Rotating before bounding: the Majorana–Hubbard model on a triangle with three tails

The γᵢ are Hermitian, with γᵢγⱼ + γⱼγᵢ = 2δᵢⱼ, and act on 8 states, of both fermion parities. A string is a Hermitian product such as iγ₁γ₂, and squares to 1. Enclose the lowest eigenvalue E₀ of
  (a) H = −iγ₁γ₂ − iγ₁γ₃ − iγ₁γ₄ − iγ₂γ₃ − iγ₂γ₅ − iγ₃γ₆ + γ₁γ₂γ₃γ₆
  (b) H = 3iγ₁γ₂ + 3iγ₁γ₃ + 3iγ₁γ₄ + 3iγ₂γ₃ + 3iγ₂γ₅ + 3iγ₃γ₆ − 2γ₁γ₂γ₄γ₅

Bounds, including intermediate ones, are rounded outwards (lower ones down, upper ones up). Percentages come from the rounded numbers as printed.

(a) A sum Σ aP of mutually anticommuting strings squares to Σ a², so it is at least −√(Σ a²). Splitting the terms into such groups,
  −iγ₁γ₂ − iγ₁γ₃ − iγ₁γ₄ ≥ −√(1 + 1 + 1) = −√3
  −iγ₂γ₃ − iγ₃γ₆ ≥ −√(1 + 1) = −√2
  −iγ₂γ₅ + γ₁γ₂γ₃γ₆ ≥ −√(1 + 1) = −√2
and E₀ ≥ −2√2 − √3 ≥ −4.5605.

A unitary U = exp(iθG/2) keeps the spectrum but changes this bound, so G and θ can be chosen to improve it. A string P that anticommutes with G becomes U†PU = cP + i·sPG, where c = cos θ and s = sin θ. G = iγ₁γ₂ with c = 0.6, s = −0.8 sends
  −iγ₁γ₃ → −(3i/5)γ₁γ₃ − (4i/5)γ₂γ₃, −iγ₁γ₄ → −(3i/5)γ₁γ₄ − (4i/5)γ₂γ₄, −iγ₂γ₃ → −(3i/5)γ₂γ₃ + (4i/5)γ₁γ₃, −iγ₂γ₅ → −(3i/5)γ₂γ₅ + (4i/5)γ₁γ₅
and gives H′ = −iγ₁γ₂ + (i/5)γ₁γ₃ − (7i/5)γ₂γ₃ − (3i/5)γ₁γ₄ − (4i/5)γ₂γ₄ − (3i/5)γ₂γ₅ + (4i/5)γ₁γ₅ − iγ₃γ₆ + γ₁γ₂γ₃γ₆.

Grouping again,
  −iγ₁γ₂ − (7i/5)γ₂γ₃ − (4i/5)γ₂γ₄ − (3i/5)γ₂γ₅ ≥ −1.99
  (i/5)γ₁γ₃ − iγ₃γ₆ ≥ −1.02
  −(3i/5)γ₁γ₄ + (4i/5)γ₁γ₅ + γ₁γ₂γ₃γ₆ ≥ −1.415
so E₀ ≥ −4.425.

For an upper bound, use the original H and start from the state with iγ₁γ₄ = iγ₂γ₅ = iγ₃γ₆ = 1. Apply U in turn for
  G = iγ₁γ₅, c₁ = 21/29, s₁ = 20/29
  G = iγ₂γ₆, c₂ = 12/13, s₂ = 5/13
  G = iγ₁γ₆, c₃ = 12/13, s₃ = 5/13
Only products of the fixed strings have nonzero means in the starting state, so ⟨iγ₁γ₂⟩ = s₁c₂c₃ = 2880/4901, ⟨iγ₁γ₃⟩ = c₂s₃ = 60/169, ⟨iγ₁γ₄⟩ = c₁c₃ = 252/377, ⟨iγ₂γ₃⟩ = s₂ = 5/13, ⟨iγ₂γ₅⟩ = c₁c₂ = 252/377, ⟨iγ₃γ₆⟩ = c₂c₃ = 144/169, ⟨γ₁γ₂γ₃γ₆⟩ = −s₁ = −20/29. This gives ⟨H⟩ = −2880/4901 − 60/169 − 252/377 − 5/13 − 252/377 − 144/169 − 20/29 ≤ −4.2058.

Hence −4.425 ≤ E₀ ≤ −4.2058, a gap of 5.2% of the trial energy's depth below the spectrum's mean (at 0). Numerically (uncertified) E₀ ≈ −4.2121, so the lower bound has 97% of the slack.

(b) Grouping the terms,
  3iγ₁γ₂ + 3iγ₁γ₃ + 3iγ₁γ₄ ≥ −√(9 + 9 + 9) = −3√3
  3iγ₂γ₃ + 3iγ₂γ₅ ≥ −√(9 + 9) = −3√2
  −2γ₁γ₂γ₄γ₅ + 3iγ₃γ₆ ≥ −5 (term by term)
and E₀ ≥ −5 − 3√2 − 3√3 ≥ −14.4388.

G = iγ₁γ₂ with c = 0.6, s = −0.8 sends
  3iγ₁γ₃ → (9i/5)γ₁γ₃ + (12i/5)γ₂γ₃, 3iγ₁γ₄ → (9i/5)γ₁γ₄ + (12i/5)γ₂γ₄, 3iγ₂γ₃ → (9i/5)γ₂γ₃ − (12i/5)γ₁γ₃, 3iγ₂γ₅ → (9i/5)γ₂γ₅ − (12i/5)γ₁γ₅
and gives H′ = 3iγ₁γ₂ − (3i/5)γ₁γ₃ + (21i/5)γ₂γ₃ + (9i/5)γ₁γ₄ + (12i/5)γ₂γ₄ + (9i/5)γ₂γ₅ − (12i/5)γ₁γ₅ + 3iγ₃γ₆ − 2γ₁γ₂γ₄γ₅.
G = iγ₂γ₆ with c = 0.6, s = 0.8 sends
  3iγ₁γ₂ → (9i/5)γ₁γ₂ − (12i/5)γ₁γ₆, (21i/5)γ₂γ₃ → (63i/25)γ₂γ₃ + (84i/25)γ₃γ₆, (12i/5)γ₂γ₄ → (36i/25)γ₂γ₄ + (48i/25)γ₄γ₆, (9i/5)γ₂γ₅ → (27i/25)γ₂γ₅ + (36i/25)γ₅γ₆, 3iγ₃γ₆ → (9i/5)γ₃γ₆ − (12i/5)γ₂γ₃, −2γ₁γ₂γ₄γ₅ → −1.2γ₁γ₂γ₄γ₅ + 1.6γ₁γ₄γ₅γ₆
and gives H″ = (9i/5)γ₁γ₂ − (12i/5)γ₁γ₆ − (3i/5)γ₁γ₃ + (3i/25)γ₂γ₃ + (129i/25)γ₃γ₆ + (9i/5)γ₁γ₄ + (36i/25)γ₂γ₄ + (48i/25)γ₄γ₆ + (27i/25)γ₂γ₅ + (36i/25)γ₅γ₆ − (12i/5)γ₁γ₅ − 1.2γ₁γ₂γ₄γ₅ + 1.6γ₁γ₄γ₅γ₆.

Grouping again,
  (9i/5)γ₁γ₂ − (3i/5)γ₁γ₃ + (9i/5)γ₁γ₄ − (12i/5)γ₁γ₅ ≥ −3.55
  (3i/25)γ₂γ₃ − 1.2γ₁γ₂γ₄γ₅ ≥ −1.206
  (36i/25)γ₂γ₄ + (27i/25)γ₂γ₅ + 1.6γ₁γ₄γ₅γ₆ ≥ −2.409
  −(12i/5)γ₁γ₆ + (129i/25)γ₃γ₆ + (48i/25)γ₄γ₆ + (36i/25)γ₅γ₆ ≥ −6.177
so E₀ ≥ −13.342.

For an upper bound, use the original H and start from the state with iγ₁γ₄ = iγ₂γ₅ = iγ₃γ₆ = −1. Apply U in turn for
  G = iγ₁γ₅, c₁ = 15/17, s₁ = 8/17
  G = iγ₂γ₆, c₂ = 24/25, s₂ = 7/25
  G = iγ₁γ₆, c₃ = 24/25, s₃ = 7/25
Then ⟨iγ₁γ₂⟩ = −s₁c₂c₃ = −4608/10625, ⟨iγ₁γ₃⟩ = −c₂s₃ = −168/625, ⟨iγ₁γ₄⟩ = −c₁c₃ = −72/85, ⟨iγ₂γ₃⟩ = −s₂ = −7/25, ⟨iγ₂γ₅⟩ = −c₁c₂ = −72/85, ⟨iγ₃γ₆⟩ = −c₂c₃ = −576/625, ⟨γ₁γ₂γ₄γ₅⟩ = c₂c₃ = 576/625. This gives ⟨H⟩ = 3·(−4608/10625) + 3·(−168/625) + 3·(−72/85) + 3·(−7/25) + 3·(−72/85) + 3·(−576/625) − 2·(576/625) ≤ −12.6378.

Hence −13.342 ≤ E₀ ≤ −12.6378, a gap of 5.6% of the trial energy's depth below the spectrum's mean (at 0). Numerically E₀ ≈ −12.6789, so the lower bound has 94% of the slack.